A Delsarte–Yudin test of 16 mutually unbiased real bases in dimension 64 as a ground state of 1/(r² + 2) on ℝP⁶³

N = 1024 undirected axes in ℝ⁶⁴ act as classical particles. Two at an angle θ have the distance r = sin θ. The energy E sums 1/(r² + 2) over all 523776 pairs, and E₀ is its minimum. The candidate is 16 of the 33 mutually unbiased bases that are known to exist here.

Bounds are rounded outwards (lower ones down, upper ones up). Unlike other decimals, differences from a bound (also as percentages) use its printed value.

A vector is orthogonal to the 63 others of its basis, and has squared overlap 1/64 with the 960 in other bases.

With t = cos²θ, a pair has f(t) = 1/(3 − t). The zonal polynomials of ℝP⁶³ are P₁ = (64t − 1)/63, P₂ = (1496t² − 132t + 1)/1365, P₃ = (22848t³ − 4760t² + 204t − 1)/18291, … Decimals are calculated from unrounded values, and then rounded.
t | partners n | f | P₁ | P₂ | P₃
0 | 63 | 1/3 | −1/63 | 1/1365 | −1/18291
1/64 | 960 | 64/191 | 0 | −17/33280 | 217/3567616
So E/N = ½ Σ n f = 65451/382. The candidate's structure factors S_k = 1 + Σ n P_k are S₁ = 0, S₂ = 289/520, S₃ = 58807/55744, so it's a 1-design. Any configuration's S_k are sums of squares, and for h = Σ c_k P_k,
2E/N = 1024c₀ − h(1) + Σ n (f − h) + Σ_(k≥1) c_k S_k.
A bound needs h ≤ f and c₁, c₂, … ≥ 0.

Interpolating f at its own 0, 1/64, 1/64 gives Newton coefficients 1/3, 64/573, 4096/109443, and h = 134471/401291 + (69846/620177) P₁ + 0.03414860889 P₂. It proves E₀/N ≥ 171.328206, and misses the candidate by (c₂S₂)/2 ≈ 0.00949.

With S₁ = 0 the 1023 partners have the mean t = 5/341, so Jensen's inequality suggests a tangent nearby. At t = 1/68, f = 68/203 and f′ = 4624/41209, so the tangent is h = 55233/164836 + (2601/23548) P₁. The slack f − h = (4624/41209)(t − 1/68)²/(3 − t) is nonnegative on [0, 1). Hence E₀/N ≥ (1024c₀ − h(1))/2 = (1024 × 55233/164836 − 18360/41209)/2, and
171.337426 ≤ E₀/N ≤ 171.337697.

These bounds differ by 0.000271, which is 0.42% of the 0.0641 saved over random positions. Of the slack, 94.4% comes from t = 0 and 5.6% from t = 1/64.